Carrying a T2′ certificate to a new geometry

Example 1: digermane with its Ge1–Ge2 bond stretched to 3.05 Å, in 3-21G

Digermane (Ge₂H₆, SMILES [GeH3][GeH3], with its heavy atoms numbered from the left), with its Ge1–Ge2 bond stretched from 2.36 to 3.05 Å. Its nuclei are fixed at these points, in Å:
Ge1 0 1.182 0
Ge2 0 −1.868 0
H3 0.688 1.772 −1.192
H4 0.688 1.772 1.192
H5 −1.377 1.772 0
H6 −0.688 −2.458 −1.192
H7 −0.688 −2.458 1.192
H8 1.377 −2.458 0
We keep 14 electrons in 28 localized RHF/3-21G orbitals, and freeze 56 core electrons. Filled in Hartree–Fock: 1 = σ(Ge1–Ge2), 2 = σ(Ge1–H3), 3 = σ(Ge1–H4), 4 = σ(Ge1–H5), 5 = σ(Ge2–H6), 6 = σ(Ge2–H7), 7 = σ(Ge2–H8). Empty: 8 = σ*(Ge1–Ge2), 9 = σ*(Ge1–H3), 10 = σ*(Ge1–H4), 11 = σ*(Ge1–H5), 12 = σ*(Ge2–H6), 13 = σ*(Ge2–H7), 14 = σ*(Ge2–H8). Outer (empty, and beyond the valence shells): 15–18 = s, px, py, pz on Ge1; 19–22 = s, px, py, pz on Ge2; 23 = s on H3; 24 = s on H4; 25 = s on H5; 26 = s on H6; 27 = s on H7; 28 = s on H8.

At each geometry H is the Hamiltonian in its own such orbitals, defined by its integrals rounded to doubles, and E₀ is its lowest singlet energy, in this finite basis and not the continuum. Energies are in millihartree, measured from −4134.10520 hartree. Hartree–Fock means the solution that our iterations reach, which need not be the lowest. Bounds are proved, rounding errors included, and other numbers are only computed. The bounds are rounded outwards, and the windows between them come from the printed numbers. A solve can stop short of its optimum, usually by under 0.1 millihartree, so two solves of the same program can differ slightly.

A lower bound L comes from a semidefinite program that writes H − L as a sum of squares, plus terms that vanish at this electron number and spin. The P, Q and G conditions supply the squares O†O in which O is a sum of terms a_p a_q (P), of terms a†_p a†_q (Q), or of terms a†_p a_q and a constant (G). The T2′ condition supplies (C + u)†(C + u) + (C + v)(C + v)†, whose three-body parts cancel. Here C is a sum of cubic terms a†_p a_q a_r, and u and v are sums of single annihilators. We use the doublet part of T2′, in which C has spin ½ and is a sum of terms E_pq a_r, where E_pq = a†_p↑ a_q↑ + a†_p↓ a_q↓. The dual program minimizes the energy over one- and two-electron density matrices that give the vanishing terms a zero mean and no allowed square a negative one. No real state need have these relaxed density matrices.

Upper bounds come from selected-CI trial states of up to about 2 million determinants. For each state we try two or more choices of orbitals and starting point, suggested by a rough solve with T2′, and keep the most promising. The number in brackets after each upper bound is the state's second-order perturbation correction, which estimates how far the bound is from the truth, unless the search has missed a lower state. Where a second-order correction has too many terms to sum, we estimate it from a random sample of them. Here Hartree–Fock gives 32.8, and E₀ ≤ −120.8 (−0.77). P, Q and G give E₀ ≥ −168.1, a window of 47.3, and adding T2′ gives E₀ ≥ −123.0, a window of 2.2.

We now move the nuclei, and try to reuse that certificate. Its coefficients refer to orbitals, so we first rotate the new Hartree–Fock orbitals, among those of equal occupation, to overlap the old ones as well as they can, comparing their coefficients on symmetrically orthogonalized atomic orbitals. The old relaxed density matrices still satisfy every condition, so their energy with the new H is a ceiling on any of these lower bounds. We try these ways.
- Unchanged: keep the old Q, G and T2′ squares, and charge each pair of electrons the lowest eigenvalue of what is left of H.
- Fixed T2′ squares: multiply their sum by θ, and solve the cheaper program for new P, Q and G squares.
- Repaired: adjust all the old coefficients by least squares until the identity holds. The first 20 steps also penalize the squares' mean at the old density matrices.
- Warm start: take some steps of an iterative solver from the old squares and density matrices, and then make the identity exact, raising the penalty on its error over 120 more steps before a final least-squares repair.
- Cold start: do the same from Hartree–Fock.

Ge1–Ge2 goes from 3.05 Å to 2.65 Å, where the nuclei that differ from the full geometry above are at Ge2 0 −1.468 0; H6 −0.688 −2.058 −1.192; H7 −0.688 −2.058 1.192; H8 1.377 −2.058 0.
The least singular value of the orbitals' overlap is 1.00. Among the largest changes, the Fock matrix has f(8,8) going from 92 to 158, f(1,1) going from −402 to −460 and f(17,21) going from −38 to 6, and the repulsion has (1,1|1,1) going from 367 to 408, (1,1|13,13) going from 248 to 264 and (8,17|12,12) going from 4 to 19.
Hartree–Fock gives 4.5, and the ceiling is −142.0. A new trial state gives E₀ ≤ −144.1 (−0.82).
way | E₀ ≥ | window
unchanged | −3340 | about 3200
P, Q and G alone | −192.1 | 48.0
fixed T2′ squares, θ = 0.5 | −171.9 | 27.8
fixed T2′ squares, θ = 0.8 | −166.4 | 22.3
fixed T2′ squares, θ = 0.9 | −219.6 | 75.5
repaired | −148.9 | 4.8
warm start, 20 steps | −146.3 | 2.2
cold start, 20 steps | −147.0 | 2.9
warm start, 80 steps | −146.3 | 2.2
cold start, 80 steps | −146.5 | 2.4
converged | −146.3 | 2.2

Ge1–Ge2 goes from 3.05 Å to 3.50 Å, where the nuclei that differ from the full geometry above are at Ge2 0 −2.318 0; H6 −0.688 −2.908 −1.192; H7 −0.688 −2.908 1.192; H8 1.377 −2.908 0.
The least singular value of the orbitals' overlap is 1.00. Among the largest changes, the Fock matrix has f(1,1) going from −402 to −354, f(8,8) going from 92 to 47 and f(19,19) going from 481 to 450, and the repulsion has (1,1|1,1) going from 367 to 334, (1,1|8,8) going from 324 to 308 and (1,1|13,13) going from 248 to 233.
Hartree–Fock gives 71.2, and the ceiling is −89.3. A new trial state gives E₀ ≤ −91.3 (−0.73).
way | E₀ ≥ | window
unchanged | −2860 | about 2800
P, Q and G alone | −138.4 | 47.1
fixed T2′ squares, θ = 0.5 | −122.3 | 31.0
fixed T2′ squares, θ = 0.8 | −166.3 | 75.0
repaired | −99.8 | 8.5
warm start, 20 steps | −93.6 | 2.3
cold start, 20 steps | −94.6 | 3.3
warm start, 80 steps | −93.6 | 2.3
cold start, 80 steps | −93.9 | 2.6
converged | −93.6 | 2.3

Ge1–Ge2 goes from 3.05 Å to 2.36 Å, where the nuclei that differ from the full geometry above are at Ge2 0 −1.182 0; H6 −0.688 −1.772 −1.192; H7 −0.688 −1.772 1.192; H8 1.377 −1.772 0.
The least singular value of the orbitals' overlap is 0.98. Among the largest changes, the Fock matrix has f(8,8) going from 92 to 226, f(1,1) going from −402 to −510 and f(17,21) going from −38 to 44, and the repulsion has (1,1|1,1) going from 367 to 446, (1,1|13,13) going from 248 to 276 and (1,1|5,5) going from 233 to 259.
Hartree–Fock gives 0.0, and the ceiling is −134.7. A new trial state gives E₀ ≤ −146.3 (−0.92).
way | E₀ ≥ | window
unchanged | −5950 | about 5800
P, Q and G alone | −195.2 | 48.9
fixed T2′ squares, θ = 0.5 | −182.3 | 36.0
fixed T2′ squares, θ = 0.8 | −257 | about 110
repaired | −154.0 | 7.7
warm start, 20 steps | −148.6 | 2.3
cold start, 20 steps | −149.2 | 2.9
warm start, 80 steps | −148.5 | 2.2
cold start, 80 steps | −148.7 | 2.4
converged | −148.5 | 2.2

Example 2: diphosphane with its P1–P2 bond stretched to 4.20 Å, in 6-31G*

The definitions and methods carry over from above, with every symbol now referring to this example.

Diphosphane (H₄P₂, SMILES PP, with its heavy atoms numbered from the left), with its P1–P2 bond stretched from 2.15 to 4.20 Å. Its nuclei are fixed at these points, in Å:
P1 −1.069 0.13 0
P2 3.101 −0.378 0
H3 −1.278 −0.816 1.003
H4 −1.278 −0.816 −1.003
H5 3.31 0.569 −1.003
H6 3.31 0.569 1.003
We keep 14 electrons in 34 localized RHF/6-31G* orbitals, and freeze 20 core electrons. Filled in Hartree–Fock: 1 = sp(P1), 2 = σ(P1–P2), 3 = σ(P1–H3), 4 = σ(P1–H4), 5 = sp(P2), 6 = σ(P2–H5), 7 = σ(P2–H6). Empty: 8 = σ*(P1–P2), 9 = σ*(P1–H3), 10 = σ*(P1–H4), 11 = σ*(P2–H5), 12 = σ*(P2–H6). Outer (empty, and beyond the valence shells): 13–21 = s, px, py, pz, dxy, dyz, dz², dxz, dx²−y² on P1; 22–30 = s, px, py, pz, dxy, dyz, dz², dxz, dx²−y² on P2; 31 = s on H3; 32 = s on H4; 33 = s on H5; 34 = s on H6.

Energies are in millihartree, measured from −683.74426 hartree.

Here Hartree–Fock gives 149.1, and E₀ ≤ −172.4 (−4.7). P, Q and G give E₀ ≥ −250.9, a window of 78.5, and adding T2′ gives E₀ ≥ −180.4, a window of 8.0.

We now move the nuclei, and try to reuse that certificate.

P1–P2 goes from 4.20 Å to 3.55 Å, where the nuclei that differ from the full geometry above are at P2 2.455 −0.3 0; H5 2.665 0.647 −1.003; H6 2.665 0.647 1.003.
The least singular value of the orbitals' overlap is 1.00. Among the largest changes, the Fock matrix has f(13,13) going from 478 to 537, f(13,30) going from −16 to −57 and f(8,8) going from −61 to −27, and the repulsion has (2,2|2,2) going from 272 to 300, (21,21|30,30) going from 127 to 151 and (13,13|26,26) going from 133 to 157.
Hartree–Fock gives 106.4, and the ceiling is −181.6. A new trial state gives E₀ ≤ −182.9 (−4.8).
way | E₀ ≥ | window
unchanged | −3080 | about 2900
P, Q and G alone | −263.8 | 80.9
fixed T2′ squares, θ = 0.5 | −233.0 | 50.1
fixed T2′ squares, θ = 0.8 | −225.4 | 42.5
fixed T2′ squares, θ = 0.9 | −254.8 | 71.9
repaired | −204.5 | 21.6
warm start, 20 steps | −191.5 | 8.6
cold start, 20 steps | −194.8 | 11.9
warm start, 80 steps | −191.4 | 8.5
cold start, 80 steps | −192.4 | 9.5
converged | −191.3 | 8.4

P1–P2 goes from 4.20 Å to 5.15 Å, where the nuclei that differ from the full geometry above are at P2 4.043 −0.492 0; H5 4.253 0.454 −1.003; H6 4.253 0.454 1.003.
The least singular value of the orbitals' overlap is 1.00. Among the largest changes, the Fock matrix has f(13,22) going from −86 to −35, f(22,22) going from 478 to 439 and f(13,13) going from 478 to 439, and the repulsion has (13,13|22,22) going from 137 to 110, (17,17|22,22) going from 133 to 107 and (19,19|22,22) going from 131 to 106.
Hartree–Fock gives 187.1, and the ceiling is −172.4. A new trial state gives E₀ ≤ −169.6 (−4.3).
way | E₀ ≥ | window
unchanged | −3710 | about 3500
P, Q and G alone | −246.1 | 76.5
fixed T2′ squares, θ = 0.5 | −213.8 | 44.2
fixed T2′ squares, θ = 0.8 | −218.3 | 48.7
repaired | −184.0 | 14.4
warm start, 20 steps | −177.3 | 7.7
cold start, 20 steps | −182.6 | 13.0
warm start, 80 steps | −177.2 | 7.6
cold start, 80 steps | −179.2 | 9.6
converged | −177.2 | 7.6

P1–P2 goes from 4.20 Å to 2.95 Å, where the nuclei that differ from the full geometry above are at P2 1.859 −0.226 0; H5 2.069 0.72 −1.003; H6 2.069 0.72 1.003.
The least singular value of the orbitals' overlap is 0.99. Among the largest changes, the Fock matrix has f(13,13) going from 478 to 607, f(8,8) going from −61 to 37 and f(13,30) going from −16 to −106, and the repulsion has (2,2|2,2) going from 272 to 341, (17,17|26,26) going from 127 to 183 and (21,21|29,29) going from 127 to 183.
Hartree–Fock gives 52.4, and the ceiling is −158.9. A new trial state gives E₀ ≤ −210.1 (−5.7).
way | E₀ ≥ | window
unchanged | −7240 | about 7000
P, Q and G alone | −293.0 | 82.9
fixed T2′ squares, θ = 0.5 | −284.0 | 73.9
fixed T2′ squares, θ = 0.8 | −460 | about 250
repaired | −245.9 | 35.8
warm start, 20 steps | −219.7 | 9.6
cold start, 20 steps | −221.1 | 11.0
warm start, 80 steps | −219.0 | 8.9
cold start, 80 steps | −219.3 | 9.2
converged | −218.7 | 8.6

Example 3: aminoborane with its N–H5 and N–H6 bonds stretched to 1.20 Å, in 6-31+G

The definitions and methods carry over from above, with every symbol now referring to this example.

Aminoborane (BH₄N, SMILES BN), with its N–H5 and N–H6 bonds stretched from 1.01 to 1.20 Å. Its nuclei are fixed at these points, in Å:
B 0 0 0.774
N 0 0 −0.604
H3 0 −1.025 1.341
H4 0 1.025 1.341
H5 0 0.997 −1.271
H6 0 −0.997 −1.271
We keep 12 electrons in 32 localized RHF/6-31+G orbitals, and freeze 4 core electrons. Filled in Hartree–Fock: 1 = σ(B–N), 2 = πx(B–N), 3 = σ(B–H3), 4 = σ(B–H4), 5 = σ(N–H5), 6 = σ(N–H6). Empty: 7 = σ*(B–N), 8 = πx*(B–N), 9 = σ*(B–H3), 10 = σ*(B–H4), 11 = σ*(N–H5), 12 = σ*(N–H6). Outer (empty, and beyond the valence shells): 13–20 = s, s′, px, py, pz, px′, py′, pz′ on B; 21–28 = s, s′, px, py, pz, px′, py′, pz′ on N; 29 = s on H3; 30 = s on H4; 31 = s on H5; 32 = s on H6.

Energies are in millihartree, measured from −81.46674 hartree.

Here Hartree–Fock gives 53.0, and E₀ ≤ −157.5 (−0.78). P, Q and G give E₀ ≥ −211.9, a window of 54.4, and adding T2′ gives E₀ ≥ −160.0, a window of 2.5.

We now move the nuclei, and try to reuse that certificate.

N–H5 and N–H6 go from 1.20 Å to 1.01 Å, where the nuclei that differ from the full geometry above are at H5 0 0.836 −1.164; H6 0 −0.836 −1.164.
The least singular value of the orbitals' overlap is 1.00. Among the largest changes, the Fock matrix has f(11,11) going from 413 to 595, f(11,31) going from 288 to 401 and f(5,5) going from −708 to −799, and the repulsion has (5,5|5,5) going from 676 to 749, (5,5|6,6) going from 448 to 489 and (5,5|11,11) going from 629 to 669.
Hartree–Fock gives 0.0, and the ceiling is −189.2. A new trial state gives E₀ ≤ −193.9 (−0.89).
way | E₀ ≥ | window
unchanged | −4170 | about 4000
P, Q and G alone | −244.5 | 50.6
fixed T2′ squares, θ = 0.5 | −223.0 | 29.1
fixed T2′ squares, θ = 0.8 | −217.8 | 23.9
fixed T2′ squares, θ = 0.9 | −262.1 | 68.2
repaired | −199.5 | 5.6
warm start, 40 steps | −196.2 | 2.3
cold start, 40 steps | −196.8 | 2.9
warm start, 150 steps | −196.2 | 2.3
cold start, 150 steps | −196.3 | 2.4
converged | −196.2 | 2.3

N–H5 and N–H6 go from 1.20 Å to 1.40 Å, where the nuclei that differ from the full geometry above are at H5 0 1.163 −1.382; H6 0 −1.163 −1.382.
The least singular value of the orbitals' overlap is 1.00. Among the largest changes, the Fock matrix has f(11,11) going from 413 to 294, f(11,31) going from 288 to 211 and f(5,5) going from −708 to −635, and the repulsion has (5,5|5,5) going from 676 to 617, (5,5|11,11) going from 629 to 593 and (5,5|6,6) going from 448 to 415.
Hartree–Fock gives 147.9, and the ceiling is −79.5. A new trial state gives E₀ ≤ −82.2 (−1.3).
way | E₀ ≥ | window
unchanged | −4170 | about 4100
P, Q and G alone | −142.1 | 59.9
fixed T2′ squares, θ = 0.5 | −124.5 | 42.3
fixed T2′ squares, θ = 0.8 | −246 | about 160
repaired | −93.1 | 10.9
warm start, 40 steps | −85.8 | 3.6
cold start, 40 steps | −86.7 | 4.5
warm start, 150 steps | −85.7 | 3.5
cold start, 150 steps | −85.9 | 3.7
converged | −85.7 | 3.5

N–H5 and N–H6 go from 1.20 Å to 1.70 Å, where the nuclei that differ from the full geometry above are at H5 0 1.413 −1.549; H6 0 −1.413 −1.549.
The least singular value of the orbitals' overlap is 0.98. Among the largest changes, the Fock matrix has f(11,11) going from 413 to 195, f(5,5) going from −708 to −556 and f(24,24) going from 1095 to 945, and the repulsion has (5,5|5,5) going from 676 to 550, (5,5|11,11) going from 629 to 547 and (5,5|31,31) going from 496 to 423.
Hartree–Fock gives 289.2, and the ceiling is 52.7. A new trial state gives E₀ ≤ 22.4 (−1.3).
way | E₀ ≥ | window
unchanged | −8930 | about 9000
P, Q and G alone | −46.3 | 68.7
fixed T2′ squares, θ = 0.5 | −195 | about 220
fixed T2′ squares, θ = 0.2 | −54.7 | 77.1
repaired | −87 | about 110
warm start, 40 steps | 17.0 | 5.4
cold start, 40 steps | 16.1 | 6.3
warm start, 150 steps | 17.6 | 4.8
cold start, 150 steps | 17.4 | 5.0
converged | 17.8 | 4.6

Example 4: methyllithium with its C–H5 bond stretched to 1.85 Å, in cc-pVDZ

The definitions and methods carry over from above, with every symbol now referring to this example.

Methyllithium (CH₃Li, SMILES [Li]C), with its C–H5 bond stretched from 1.09 to 1.85 Å. Its nuclei are fixed at these points, in Å:
Li 0.047 −1.545 0
C −0.011 0.37 0
H3 −0.526 0.79 −0.87
H4 −0.526 0.79 0.87
H5 1.663 1.157 0
We keep 8 electrons in 41 localized RHF/cc-pVDZ orbitals, and freeze 4 core electrons. Filled in Hartree–Fock: 1 = σ(Li–C), 2 = σ(C–H3), 3 = σ(C–H4), 4 = σ(C–H5). Empty: 5 = sp(Li), 6 = pz(Li), 7 = p(Li), 8 = σ*(Li–C), 9 = σ*(C–H3), 10 = σ*(C–H4), 11 = σ*(C–H5). Outer (empty, and beyond the valence shells): 12–20 = s, px, py, pz, dxy, dyz, dz², dxz, dx²−y² on Li; 21–29 = s, px, py, pz, dxy, dyz, dz², dxz, dx²−y² on C; 30–33 = s, px, py, pz on H3; 34–37 = s, px, py, pz on H4; 38–41 = s, px, py, pz on H5.

Energies are in millihartree, measured from −47.01965 hartree.

Here Hartree–Fock gives 105.0, and E₀ ≤ −100.7 (−0.78). P, Q and G give E₀ ≥ −137.2, a window of 36.5, and adding T2′ gives E₀ ≥ −102.9, a window of 2.2.

We now move the nuclei, and try to reuse that certificate.

C–H5 goes from 1.85 Å to 1.55 Å, where the nuclei that differ from the full geometry above are at H5 1.391 1.029 0.
The least singular value of the orbitals' overlap is 0.99. Among the largest changes, the Fock matrix has f(11,39) going from 56 to 269, f(11,11) going from 275 to 432 and f(39,39) going from 1855 to 1980, and the repulsion has (4,4|11,11) going from 457 to 514, (11,11|41,41) going from 466 to 519 and (11,11|39,39) going from 481 to 534.
Hartree–Fock gives 56.7, and the ceiling is −130.8. A new trial state gives E₀ ≤ −142.8 (−0.47).
way | E₀ ≥ | window
unchanged | −1970 | about 1800
P, Q and G alone | −178.0 | 35.2
fixed T2′ squares, θ = 0.5 | −168.1 | 25.3
fixed T2′ squares, θ = 0.8 | −182.0 | 39.2
repaired | −154.7 | 11.9
warm start, 20 steps | −144.6 | 1.8
cold start, 20 steps | −148.9 | 6.1
warm start, 60 steps | −144.6 | 1.8
cold start, 60 steps | −145.4 | 2.6
converged | −144.5 | 1.7

C–H5 goes from 1.85 Å to 2.25 Å, where the nuclei that differ from the full geometry above are at H5 2.025 1.327 0.
The least singular value of the orbitals' overlap is 0.99. Among the largest changes, the Fock matrix has f(11,39) going from 56 to −90, f(25,39) going from 216 to 90 and f(39,39) going from 1855 to 1734, and the repulsion has (11,11|39,39) going from 481 to 418, (11,11|40,40) going from 469 to 409 and (11,11|41,41) going from 466 to 406.
Hartree–Fock gives 156.0, and the ceiling is −52.5. A new trial state gives E₀ ≤ −63.0 (−0.41).
way | E₀ ≥ | window
unchanged | −3510 | about 3400
P, Q and G alone | −100.4 | 37.4
fixed T2′ squares, θ = 0.5 | −119.1 | 56.1
fixed T2′ squares, θ = 0.2 | −98.9 | 35.9
repaired | −98.0 | 35.0
warm start, 20 steps | −65.1 | 2.1
cold start, 20 steps | −70.8 | 7.8
warm start, 60 steps | −65.0 | 2.0
cold start, 60 steps | −66.9 | 3.9
converged | −64.8 | 1.8

C–H5 goes from 1.85 Å to 1.30 Å, where the nuclei that differ from the full geometry above are at H5 1.166 0.924 0.
The least singular value of the orbitals' overlap is 0.98. Among the largest changes, the Fock matrix has f(11,11) going from 275 to 760, f(11,39) going from 56 to 504 and f(11,25) going from 32 to 272, and the repulsion has (4,4|11,11) going from 457 to 573, (4,4|4,4) going from 462 to 575 and (11,11|41,41) going from 466 to 560.
Hartree–Fock gives 16.6, and the ceiling is −121.7. A new trial state gives E₀ ≤ −178.9 (−0.55).
way | E₀ ≥ | window
unchanged | −4420 | about 4200
P, Q and G alone | −213.5 | 34.6
fixed T2′ squares, θ = 0.5 | −220.1 | 41.2
fixed T2′ squares, θ = 0.2 | −213.5 | 34.6
repaired | −206.9 | 28.0
warm start, 20 steps | −180.9 | 2.0
cold start, 20 steps | −184.5 | 5.6
warm start, 60 steps | −180.8 | 1.9
cold start, 60 steps | −181.5 | 2.6
converged | −180.6 | 1.7

Example 5: the singlet CH₃Al (SMILES [CH3][Al]) with its C–Al bond stretched to 4.00 Å, in 6-31G

The definitions and methods carry over from above, with every symbol now referring to this example.

The singlet CH₃Al (SMILES [CH3][Al]), with its C–Al bond stretched from 2.01 to 4.00 Å. Its nuclei are fixed at these points, in Å:
C 0 −1.128 0
Al 0 2.872 0
H3 0.506 −1.566 −0.877
H4 −1.012 −1.566 0
H5 0.506 −1.566 0.877
We keep 10 electrons in 22 localized RHF/6-31G orbitals, and freeze 12 core electrons. Filled in Hartree–Fock: 1 = σ(C–Al), 2 = σ(C–H3), 3 = σ(C–H4), 4 = σ(C–H5), 5 = s(Al). Empty: 6 = σ*(C–Al), 7 = σ*(C–H3), 8 = σ*(C–H4), 9 = σ*(C–H5), 10 = px(Al), 11 = pz(Al). Outer (empty, and beyond the valence shells): 12–15 = s, px, py, pz on C; 16–19 = s, px, py, pz on Al; 20 = s on H3; 21 = s on H4; 22 = s on H5.

Energies are in millihartree, measured from −281.46602 hartree.

Here Hartree–Fock gives 149.4, and E₀ ≤ −50.8 (−0.10). P, Q and G give E₀ ≥ −89.9, a window of 39.1, and adding T2′ gives E₀ ≥ −52.9, a window of 2.1.

We now move the nuclei, and try to reuse that certificate.

C–Al goes from 4.00 Å to 3.35 Å, where the nuclei that differ from the full geometry above are at Al 0 2.222 0.
The least singular value of the orbitals' overlap is 1.00. Among the largest changes, the Fock matrix has f(14,18) going from 12 to −29, f(1,1) going from −242 to −283 and f(6,6) going from 40 to 80, and the repulsion has (1,1|1,1) going from 392 to 420, (1,1|6,6) going from 289 to 312 and (11,11|15,15) going from 131 to 153.
Hartree–Fock gives 105.9, and the ceiling is −64.1. A new trial state gives E₀ ≤ −72.8 (−0.14).
way | E₀ ≥ | window
unchanged | −1830 | about 1800
P, Q and G alone | −111.6 | 38.8
fixed T2′ squares, θ = 0.5 | −98.1 | 25.3
fixed T2′ squares, θ = 0.8 | −97.2 | 24.4
fixed T2′ squares, θ = 0.9 | −114.2 | 41.4
repaired | −86.7 | 13.9
warm start, 20 steps | −75.1 | 2.3
cold start, 20 steps | −76.9 | 4.1
warm start, 80 steps | −74.6 | 1.8
cold start, 80 steps | −75.0 | 2.2
converged | −74.4 | 1.6

C–Al goes from 4.00 Å to 4.90 Å, where the nuclei that differ from the full geometry above are at Al 0 3.772 0.
The least singular value of the orbitals' overlap is 1.00. Among the largest changes, the Fock matrix has f(6,6) going from 40 to 6, f(1,1) going from −242 to −210 and f(18,18) going from 316 to 291, and the repulsion has (1,1|1,1) going from 392 to 369, (11,11|15,15) going from 131 to 108 and (1,1|6,6) going from 289 to 266.
Hartree–Fock gives 192.5, and the ceiling is −35.7. A new trial state gives E₀ ≤ −41.2 (−0.07).
way | E₀ ≥ | window
unchanged | −1400 | about 1400
P, Q and G alone | −79.3 | 38.1
fixed T2′ squares, θ = 0.5 | −67.2 | 26.0
fixed T2′ squares, θ = 0.8 | −79.8 | 38.6
repaired | −61.8 | 20.6
warm start, 20 steps | −47.2 | 6.0
cold start, 20 steps | −53.7 | 12.5
warm start, 80 steps | −46.0 | 4.8
cold start, 80 steps | −48.8 | 7.6
converged | −43.9 | 2.7

C–Al goes from 4.00 Å to 2.80 Å, where the nuclei that differ from the full geometry above are at Al 0 1.672 0.
The least singular value of the orbitals' overlap is 0.99. Among the largest changes, the Fock matrix has f(6,6) going from 40 to 136, f(1,1) going from −242 to −338 and f(12,18) going from 37 to −53, and the repulsion has (1,1|1,1) going from 392 to 458, (11,11|15,15) going from 131 to 177 and (1,1|10,10) going from 175 to 221.
Hartree–Fock gives 58.3, and the ceiling is −63.2. A new trial state gives E₀ ≤ −106.2 (−0.15).
way | E₀ ≥ | window
unchanged | −3990 | about 3900
P, Q and G alone | −144.3 | 38.1
fixed T2′ squares, θ = 0.5 | −143.5 | 37.3
fixed T2′ squares, θ = 0.8 | −238 | about 130
repaired | −130.3 | 24.1
warm start, 20 steps | −109.2 | 3.0
cold start, 20 steps | −108.9 | 2.7
warm start, 80 steps | −108.0 | 1.8
cold start, 80 steps | −107.9 | 1.7
converged | −107.6 | 1.4

C–Al goes from 4.00 Å to 2.35 Å, where the nuclei that differ from the full geometry above are at Al 0 1.222 0.
The least singular value of the orbitals' overlap is 0.96. Among the largest changes, the Fock matrix has f(6,6) going from 40 to 207, f(1,1) going from −242 to −406 and f(12,18) going from 37 to −72, and the repulsion has (1,1|1,1) going from 392 to 504, (11,11|15,15) going from 131 to 199 and (1,1|10,10) going from 175 to 242.
Hartree–Fock gives 16.5, and the ceiling is −38.3. A new trial state gives E₀ ≤ −139.2 (−0.18).
way | E₀ ≥ | window
unchanged | −5910 | about 5800
P, Q and G alone | −177.1 | 37.9
fixed T2′ squares, θ = 0.5 | −191.9 | 52.7
fixed T2′ squares, θ = 0.2 | −179.5 | 40.3
repaired | −170.9 | 31.7
warm start, 20 steps | −143.0 | 3.8
cold start, 20 steps | −141.5 | 2.3
warm start, 80 steps | −140.9 | 1.7
cold start, 80 steps | −140.7 | 1.5
converged | −140.5 | 1.3